The saturation field of the two-orbital Kanamori model on the simple cubic lattice

Spin-½ electrons move on an infinite three-dimensional lattice. Each site i also has a second orbital, labelled i′. The bond vectors, in the lattice basis, are (1,0,0), (0,1,0), (0,0,1). Each site has six bonds.

  H = Σ_bonds [−t T_ij − t′ T_i′j′] + Σ_sites [(U/2) q_i² + (U₂/2) q_i′² + U′ q_i q_i′ − J_H(2 S_i·S_i′ + (1/2) q_i q_i′ − P_ii′)],

with T_ij = Σ_σ (c†_iσ c_jσ + h.c.), q_i = n_i − 1, S_i the spin at i and P_ij = c†_i↑ c†_i↓ c_j↓ c_j↑ + h.c. Here t = 1, t′ = 0.2, U = 4, U₂ = 4, U′ = 3.2 and J_H = 0.4. There are n = 2 electrons per site. A field adds −ω times the total Sᶻ. What is the least ω = ω_c at which the state with all spins up is a ground state?

Bounds are rounded outwards (lower ones down, upper ones up), and Lanczos's values of Δ up. Percentages come from the printed bounds.

A lower bound on ω_c. The polarized state cannot hop, and is an eigenstate of H with energy −0.2 per site. If one flipped spin changes H by Δ, a dilute gas of them wins for ω < −Δ. Apply S⁻_i, summed over the cells R with phase exp(ik·R) at k = (π, π, π). Lanczos's recursion from this state has the diagonal elements 0.4, 3302/755, ≈4.4397, ≈4.3671, ≈4.4077 and squared couplings 24.16, ≈35.873, ≈37.730, ≈34.415. Numbers marked ≈ are rounded from exact fractions, which the later steps use. Two vectors give Δ = 1802/755 − √(90000/22801 + 24.16) ≤ −2.9148, and further ones −4.5285, −5.5288 and −6.1049.
A larger basis has every configuration, up to translation, that H reaches in a few steps from a flip within one site. With 100 of them, the lowest Δ is about −0.304 at k = (0, 0, 0), −0.625 at (0, 0, π/2), −1.299 at (0, 0, π), −2.289 at (0, π, π/2), −3.027 at (0, π, π), −3.570 at (2π/3, 2π/3, 2π/3) and −4.531 at (π, π, π). At k = (π, π, π) the proved bounds are:
steps | configurations | ω_c is at least
1 | 28 | 2.9260
2 | 100 | 4.5310
3 | 252 | 5.5438
4 | 516 | 6.1569
The flip can also fall apart. A hole at k = (π, π, π) changes H by at most −3.8000, and a distant down electron at k = (0, 0, 0) by at most −3.8000, so ω_c ≥ 7.6, which is better.

An upper bound. Spread the terms of one cell of H − ωSᶻ over equivalent places in a cluster operator h. The whole is then a positive sum of symmetric copies of h, so if all spins up is lowest in each, it is an exact ground state. The table has the least ω for which this was proved, with each type of term's total shared equally and with the shares optimized. Sites are named by position, so 100 is the site at (1,0,0).
row | sites | bonds | equal weights | optimized | excess over 7.6 | seconds
(a) | 000 001 | 1 | 9.776 | 9.776 | 29% | <0.1
(b) | 000 001 010 | 2 | 10.049 | 9.152 | 20% | 0.5
(c) | 000 001 010 011 | 4 | 8.843 | 8.843 | 16% | 8
(d) | 000 001 010 100 | 3 | 11.000 | 8.818 | 16% | 16

Row (a), with sites numbered from 1 as listed, has bonds 12. At ω = 9.78, take
  h = −3 T_12 − 0.6 T_1′2′ + 0.4(P_11′ + P_22′)/2 − 0.8(S_1·S_1′ + S_2·S_2′)/2 + 2(q_1² + q_2²)/2 + 2(q_1′² + q_2′²)/2 + 3(q_1 q_1′ + q_2 q_2′)/2 − 9.78(Sᶻ_1 + Sᶻ_2)/2 − 9.78(Sᶻ_1′ + Sᶻ_2′)/2.
All spins up has −9.98. With Sᶻ lower by ½, 1, 3/2, … the lowest levels exceed that by about 0.55, 0.002, 2.73, 4.24, 7.62, 9.78, 15.22, 19.56. So ω_c ≤ 9.78. The table's 9.776 has a separate certificate, not shown, with less rounded coefficients.

Row (b) has bonds 12 13. At ω = 9.16, take
  h = −3(T_12 + T_13)/2 − 0.6(T_1′2′ + T_1′3′)/2 + 0.133 P_11′ + 0.267(P_22′ + P_33′)/2 − 0.271 S_1·S_1′ − 0.529(S_2·S_2′ + S_3·S_3′)/2 + 1.389 q_1² + 0.611(q_2² + q_3²)/2 + 0.706 q_1′² + 1.294(q_2′² + q_3′²)/2 + q_1 q_1′ + 2(q_2 q_2′ + q_3 q_3′)/2 − 4.64 Sᶻ_1 − 4.52(Sᶻ_2 + Sᶻ_3)/2 − 3.154 Sᶻ_1′ − 6.006(Sᶻ_2′ + Sᶻ_3′)/2.
All spins up has −9.36. The levels exceed that by about 0.23, 0.003, 1.31, 2.28, 3.98, 4.96, 6.80, 7.83, 9.99, 11.33, 15.39, 18.32. So ω_c ≤ 9.16. The table's 9.152 has a separate certificate.

Row (c) has bonds 12 13 24 34. At ω = 8.85, take
  h = −3(T_12 + T_13 + T_24 + T_34)/4 − 0.6(T_1′2′ + T_1′3′ + T_2′4′ + T_3′4′)/4 + 0.4(P_11′ + P_22′ + P_33′ + P_44′)/4 − 0.8(S_1·S_1′ + S_2·S_2′ + S_3·S_3′ + S_4·S_4′)/4 + 2(q_1² + q_2² + q_3² + q_4²)/4 + 2(q_1′² + q_2′² + q_3′² + q_4′²)/4 + 3(q_1 q_1′ + q_2 q_2′ + q_3 q_3′ + q_4 q_4′)/4 − 8.85(Sᶻ_1 + Sᶻ_2 + Sᶻ_3 + Sᶻ_4)/4 − 8.85(Sᶻ_1′ + Sᶻ_2′ + Sᶻ_3′ + Sᶻ_4′)/4.
All spins up has −9.05. The levels exceed that by about 0.16, 0.002, 1.26, 2.03, 3.39, 4.17, 5.55, 6.35, 7.77, 8.60, 10.03, 10.88, 12.32, 13.28, 15.64, 17.70. So ω_c ≤ 8.85. The table's 8.843 has a separate certificate.

Row (d) has bonds 12 13 14. At ω = 8.82, take
  h = −3(T_12 + T_13 + T_14)/3 − 0.6(T_1′2′ + T_1′3′ + T_1′4′)/3 + 0.1 P_11′ + 0.3(P_22′ + P_33′ + P_44′)/3 − 0.21 S_1·S_1′ − 0.59(S_2·S_2′ + S_3·S_3′ + S_4·S_4′)/3 + 1.307 q_1² + 0.693(q_2² + q_3² + q_4²)/3 + 0.556 q_1′² + 1.444(q_2′² + q_3′² + q_4′²)/3 + 0.75 q_1 q_1′ + 2.25(q_2 q_2′ + q_3 q_3′ + q_4 q_4′)/3 − 4.5 Sᶻ_1 − 4.32(Sᶻ_2 + Sᶻ_3 + Sᶻ_4)/3 − 2.384 Sᶻ_1′ − 6.436(Sᶻ_2′ + Sᶻ_3′ + Sᶻ_4′)/3.
All spins up has −9.02. The levels exceed that by about 0.14, 0.0006, 0.87, 1.45, 2.34, 2.91, 4.16, 4.85, 6.18, 6.87, 8.25, 8.90, 10.57, 11.56, 15.23, 17.64. So ω_c ≤ 8.82. The table's 8.818 has a separate certificate.

Row (d) is best, and equal weights reach only 8.843. Result: 7.6 ≤ ω_c ≤ 8.818. So no larger complex can lie more than 1.218 per flip below the best of the trial states. The upper bound comes from the separate certificate for row (d).